Limits on short-range order in an alloy on the Kekulé-distorted honeycomb lattice

The infinite Kekulé-distorted honeycomb lattice has sites (0,−2), (2,−2), (−2,0), (2,0), (−2,2), (0,2), repeated with periods (7,0) and (0,7), with metric R² = x² + xy + y². A fraction θ of the sites hold solute atoms (n = 1), and the rest host atoms (n = 0). Each symmetry class of pairs has a mean P = ⟨nᵢnⱼ⟩ and a Warren–Cowley parameter α = (P − θ²)/(θ − θ²).

class | R² | example | pairs per site
1 | 4 | (2,0) to (0,2) | 1
2 | 9 | (2,0) to (5,0) | 1/2
3 | 12 | (−2,0) to (0,2) | 1

Bound α₃ from both sides, over all arrangements with (θ, α₁, α₂) = (2/5, −0.2, 0.1), (1/4, 0.15, −0.15) or (1/2, −0.7, −1).

An inequality that holds in every state of a small cluster can be averaged over all the cluster's symmetry images. That makes it a linear constraint on the moments (θ, P₁, P₂, P₃) in any configuration, periodic or not. Below, a, b, c, … are the values on a cluster's sites, in order, and brackets give the classes of their pairs. Coexisting domains of periodic structures attain any weighted mean of their moments.

For (2/5, −0.2, 0.1), P = (4 + 6α)/25.
Trivially P₁ ≥ 0, so α₁ ≥ −2/3. Let I be solute atoms only where 2x − y ≡ 1, 2, 12, 13 mod 14 (12-site cell), with moments (1/3, 0, 0, 0). Let II be solute atoms only where x − y ≡ 2, 3 mod 7 (6-site cell), with moments (1/2, 0, 0, 1/2). The mixture (3/5) I + (2/5) II attains it.
On the pair a (2,0), b (0,2) [in class 1], L₁ = ⟨b(1−a)⟩ = θ − P₁ ≥ 0.
P₁ = θ − L₁ ≤ 2/5, so α₁ ≤ 1. Let III be the pure host, with moments (0, 0, 0, 0). Let IV be the pure solute, with moments (1, 1, 1, 1). The mixture (3/5) III + (2/5) IV attains it.

Now fix α₁ = −0.2, so that P₁ = 14/125.
Trivially P₂ ≥ 0, so α₂ ≥ −2/3. Let V be solute atoms only where x − y ≡ 2, 4, 17, 19 mod 21 (18-site cell), with moments (1/3, 1/3, 0, 1/3). The mixture (11/125) III + (42/125) V + (72/125) II attains it.
On (2,0), (5,0) [in class 2], L₂ = ⟨b(1−a)⟩ = θ − P₂ ≥ 0.
P₂ = θ − L₂ ≤ 2/5, so α₂ ≤ 1. Let VI be solute atoms only where 5x + y ≡ 1, 2, 5, 13, 16, 19, 22, 30, 33, 34 mod 35 (30-site cell), with moments (1/3, 0, 1/3, 2/15). The mixture (3/125) III + (108/125) VI + (14/125) IV attains it.

Now fix α₂ = 0.1, so that P₁ = 14/125 and P₂ = 23/125.
On the equilateral triangle a (2,−2), b (−2,0), c (0,2) [all pairs in class 3], the integer N = a+b+c has ⟨N⟩ = 3θ and ⟨N²⟩ = 3θ + 6P₃, so (N−1)(N−2) ≥ 0 gives L₃ = 1 − 3θ + 3P₃ ≥ 0.
P₃ = (3θ + L₃ − 1)/3 ≥ 1/15, so α₃ ≥ −7/18. Let VII be solute atoms only where y ≡ 2, 5 mod 14 (12-site cell), with moments (1/3, 1/6, 1/3, 0). Let VIII be solute atoms only where 2x − y ≡ 2, 3, 6 mod 7 (6-site cell), with moments (1/2, 1/3, 0, 1/6). Let IX be host atoms only where x + y ≡ 0 mod 7 (6-site cell), with moments (2/3, 1/3, 2/3, 1/3). The mixture (279/500) I + (53/250) VII + (3/50) VIII + (17/100) IX attains it.
On (−2,0), (0,2) [in class 3], L₄ = ⟨a(1−b)⟩ = θ − P₃ ≥ 0.
P₃ = θ − L₄ ≤ 2/5, so α₃ ≤ 1. Let X be solute atoms only where 2x + y ≡ 2, 5, 10, 11 mod 14 (12-site cell), with moments (1/2, 0, 1/3, 1/2). The mixture (39/125) III + (9/25) II + (27/125) X + (14/125) IV attains it. These bounds on α₃ span 83% of a lone pair's range, −2/3 to 1.

For (1/4, 0.15, −0.15), P = (1 + 3α)/16, so P₁ = 29/320 and P₂ = 11/320.
Trivially P₃ ≥ 0, so α₃ ≥ −1/3. Let XI be solute atoms only where x + y ≡ 2 mod 7 (6-site cell), with moments (1/3, 1/6, 0, 0). The mixture (1/4) III + (33/160) I + (141/320) XI + (33/320) VII attains it.
P₃ = θ − L₄ ≤ 1/4, so α₃ ≤ 1. The mixture (153/320) III + (27/160) V + (51/160) II + (11/320) IV attains it. These bounds on α₃ span 100% of a lone pair's range, −1/3 to 1.

For (1/2, −0.7, −1), P = (1 + α)/4, so P₁ = 3/40 and P₂ = 0.
On (2,0), (−2,2), (0,2) [ac, bc in class 1; ab in 3], (a+b+c−1)(a+b+c−2) ≥ 0 gives L₅ = 1 − 3θ + 2P₁ + P₃ ≥ 0.
P₃ = 3θ + L₅ − 1 − 2P₁ ≥ 7/20, so α₃ ≥ 2/5. Let XII be solute atoms only where 2x − y ≡ 1, 2, 10, 11, 12, 13 mod 14 (12-site cell), with moments (1/2, 1/6, 0, 1/6). The mixture (11/20) II + (9/20) XII attains it.
P₃ = θ − L₄ ≤ 1/2, so α₃ ≤ 1. The mixture (31/40) II + (9/40) VIII only reaches 7/10. These bounds on α₃ span 30% of a lone pair's range, −1 to 1. They rule out α₃ = 0.

The searches whose results were kept took under 0.01 s, with candidate clusters and inequalities already listed.